A Robin wall in a quadratic-plus-quartic potential

(a) A particle on x > 0, with ψ′(0) = −(1/2)ψ(0), has H = −d²/dx² + V with V = x⁴/4 + 4x² (ħ²/2m = 1). Enclose its lowest energy E₀.
(b) A particle on x > 0, with ψ′(0) = −(3/2)ψ(0), has H = −d²/dx² + V with V = x⁴/4 + 4x² (ħ²/2m = 1). Enclose its lowest energy E₀.
(c) A particle on x > 0, with ψ′(0) = −2ψ(0), has H = −d²/dx² + V with V = x⁴/4 + 4x² (ħ²/2m = 1). Enclose its lowest energy E₀.

Bounds are rounded outwards (lower ones down, upper ones up). Gaps and percentages come from the rounded numbers as printed.

(a) The energy is ∫(ψ′² + Vψ²) − (1/2)ψ(0)². Completing the square with any W gives ∫((ψ′ + Wψ)² + Uψ²), with U = V + W′ − W², plus a boundary term. The boundary term is (W(0) − 1/2)ψ(0)², so W(0) = 1/2 gives E₀ ≥ inf U.

For W = 1/2, U = x⁴/4 + 4x² − 1/4, and
  U + 1/4 = x⁴/4 + 4x² ≥ 0
so E₀ ≥ −1/4 = −0.25.

With W = 1/2 + ax, inf U is largest near a = 1.52. For W = 1/2 + 3x/2, U = x⁴/4 + 4x² + 3/2 − (9x²/4 + 3x/2 + 1/4), and
  U − 37/40 = x⁴/4 + 7x²/4 − 3x/2 + 13/40 = (45/26)(x − 13/30)² + x⁴/4 + x²/52 ≥ 0
so E₀ ≥ 37/40 = 0.925.

With W = 1/2 + ax + bx², inf U is largest near a = 1.45 and b = 0.307. For W = 1/2 + 23x/16 + 5x²/16, U = x⁴/4 + 4x² + 5x/8 + 23/16 − (25x⁴/256 + 115x³/128 + 609x²/256 + 23x/16 + 1/4), and
  U − 17/16 = (x − 1/3)²[(39/256)(x − 34/13)² + 81/3328] + (5/768)(x − 1)² ≥ 0
so E₀ ≥ 17/16 > 1.062.

Upper bound. In this form of the energy a trial state needs no condition at 0. Take ψ = (1 + 5x/2)φ with φ = e^(−5x/2), so that ψ′/φ = −25x/4. Averaging over the normalized φ², ⟨xⁿ⁺¹⟩/⟨xⁿ⟩ = (n + 1)/5, so ⟨x⟩ = 1/5, ⟨x²⟩ = 2/25, ⟨x³⟩ = 6/125, ⟨x⁴⟩ = 24/625, ⟨x⁵⟩ = 24/625 and ⟨x⁶⟩ = 144/3125. Then
  norm = ⟨25x²/4 + 5x + 1⟩ = 1/2 + 1 + 1 = 5/2
  kinetic = ⟨625x²/16⟩ = 25/8
  potential = ⟨25x⁶/16 + 5x⁵/4 + 101x⁴/4 + 20x³ + 4x²⟩ = 9/125 + 6/125 + 606/625 + 24/25 + 8/25 = 1481/625
Also ψ(0)²/∫φ² = 5, so E₀ ≤ (25/8 + 1481/625 − 5/2)/(5/2) = 14973/12500 < 1.198.

So 1.062 ≤ E₀ ≤ 1.198, a gap of 10% of the height above the sum of min V and the bare contact level (1.36). Numerically (uncertified) E₀ ≈ 1.1139. On the same scale the lower bounds −0.250, 0.925 and 1.062 miss it by 100%, 14% and 3.8%, and the upper by 6.2%.

(b) The energy is ∫(ψ′² + Vψ²) − (3/2)ψ(0)². The boundary term is (W(0) − 3/2)ψ(0)², so W(0) = 3/2 gives E₀ ≥ inf U.

For W = 3/2, U = x⁴/4 + 4x² − 9/4, and
  U + 9/4 = x⁴/4 + 4x² ≥ 0
so E₀ ≥ −9/4 = −2.25.

With W = 3/2 + ax, inf U is largest near a = 0.696. For W = 3/2 + 2x/3, U = x⁴/4 + 4x² + 2/3 − (4x²/9 + 2x + 9/4), and
  U + 15/8 = x⁴/4 + 32x²/9 − 2x + 7/24 = (24/7)(x − 7/24)² + x⁴/4 + 8x²/63 ≥ 0
so E₀ ≥ −15/8 = −1.875.

With W = 3/2 + ax + bx², inf U is largest near a = 0.664 and b = 0.453. For W = 3/2 + 2x/3 + 5x²/12, U = x⁴/4 + 4x² + 5x/6 + 2/3 − (25x⁴/144 + 5x³/9 + 61x²/36 + 2x + 9/4), and
  U + 7/4 = 11x⁴/144 − 5x³/9 + 83x²/36 − 7x/6 + 1/6 = (x − 3/10)²[(25/486)(x − 6)² + 97x²/3888] + 697x³/6480 + 367x²/4800 ≥ 0
so E₀ ≥ −7/4 = −1.75.

Upper bound. Take ψ = (1 + 7x/4)φ with φ = e^(−3x), so that ψ′/φ = −21x/4 − 5/4. Averaging over the normalized φ², ⟨xⁿ⁺¹⟩/⟨xⁿ⟩ = (n + 1)/6, so ⟨x⟩ = 1/6, ⟨x²⟩ = 1/18, ⟨x³⟩ = 1/36, ⟨x⁴⟩ = 1/54, ⟨x⁵⟩ = 5/324 and ⟨x⁶⟩ = 5/324. Then
  norm = ⟨49x²/16 + 7x/2 + 1⟩ = 49/288 + 7/12 + 1 = 505/288
  kinetic = ⟨441x²/16 + 105x/8 + 25/16⟩ = 49/32 + 35/16 + 25/16 = 169/32
  potential = ⟨49x⁶/64 + 7x⁵/8 + 25x⁴/2 + 14x³ + 4x²⟩ = 245/20736 + 35/2592 + 25/108 + 7/18 + 2/9 = 5999/6912
Also ψ(0)²/∫φ² = 6, so E₀ ≤ (169/32 + 5999/6912 − 9)/(505/288) = −3941/2424 < −1.625.

So −1.750 ≤ E₀ ≤ −1.625, a gap of 21% of the height above the sum of min V and the bare contact level (0.603). Numerically (uncertified) E₀ ≈ −1.6471. On the same scale the lower bounds −2.250, −1.875 and −1.750 miss it by 100%, 38% and 17%, and the upper by 3.7%.

(c) The energy is ∫(ψ′² + Vψ²) − 2ψ(0)². The boundary term is (W(0) − 2)ψ(0)², so W(0) = 2 gives E₀ ≥ inf U.

For W = 2, U = x⁴/4 + 4x² − 4, and
  U + 4 = x⁴/4 + 4x² ≥ 0
so E₀ ≥ −4.

With W = 2 + ax, inf U is largest near a = 0.453. For W = 2 + x/2, U = x⁴/4 + 4x² + 1/2 − (x²/4 + 2x + 4), and
  U + 113/30 = x⁴/4 + 15x²/4 − 2x + 4/15 = (15/4)(x − 4/15)² + x⁴/4 ≥ 0
so E₀ ≥ −113/30 > −3.767.

With W = 2 + ax + bx², inf U is largest near a = 0.439 and b = 0.475. For W = 2 + 7x/16 + 7x²/16, U = x⁴/4 + 4x² + 7x/8 + 7/16 − (49x⁴/256 + 49x³/128 + 497x²/256 + 7x/4 + 4), and
  U + 183/50 = (15/256)(x² − 49x/15 + 2/3)² + (7225/5376)(x − 98/425)² + 101x²/8960 ≥ 0
so E₀ ≥ −183/50 = −3.66.

Upper bound. Take ψ = (1 + 2x + 2x²)φ with φ = e^(−4x), so that ψ′/φ = −8x² − 4x − 2. Averaging over the normalized φ², ⟨xⁿ⁺¹⟩/⟨xⁿ⟩ = (n + 1)/8, so ⟨x⟩ = 1/8, ⟨x²⟩ = 1/32, ⟨x³⟩ = 3/256, ⟨x⁴⟩ = 3/512, ⟨x⁵⟩ = 15/4096, ⟨x⁶⟩ = 45/16384, ⟨x⁷⟩ = 315/131072 and ⟨x⁸⟩ = 315/131072. Then
  norm = ⟨4x⁴ + 8x³ + 8x² + 4x + 1⟩ = 3/128 + 3/32 + 1/4 + 1/2 + 1 = 239/128
  kinetic = ⟨64x⁴ + 64x³ + 48x² + 16x + 4⟩ = 3/8 + 3/4 + 3/2 + 2 + 4 = 69/8
  potential = ⟨x⁸ + 2x⁷ + 18x⁶ + 33x⁵ + 129x⁴/4 + 16x³ + 4x²⟩ = 315/131072 + 315/65536 + 405/8192 + 495/4096 + 387/2048 + 3/16 + 1/8 = 88993/131072
Also ψ(0)²/∫φ² = 8, so E₀ ≤ (69/8 + 88993/131072 − 16)/(239/128) < −3.586.

So −3.660 ≤ E₀ ≤ −3.586, a gap of 18% of the height above the sum of min V and the bare contact level (0.411). Numerically (uncertified) E₀ ≈ −3.5886. On the same scale the lower bounds −4.000, −3.767 and −3.660 miss it by 100%, 43% and 17%, and the upper by 0.63%.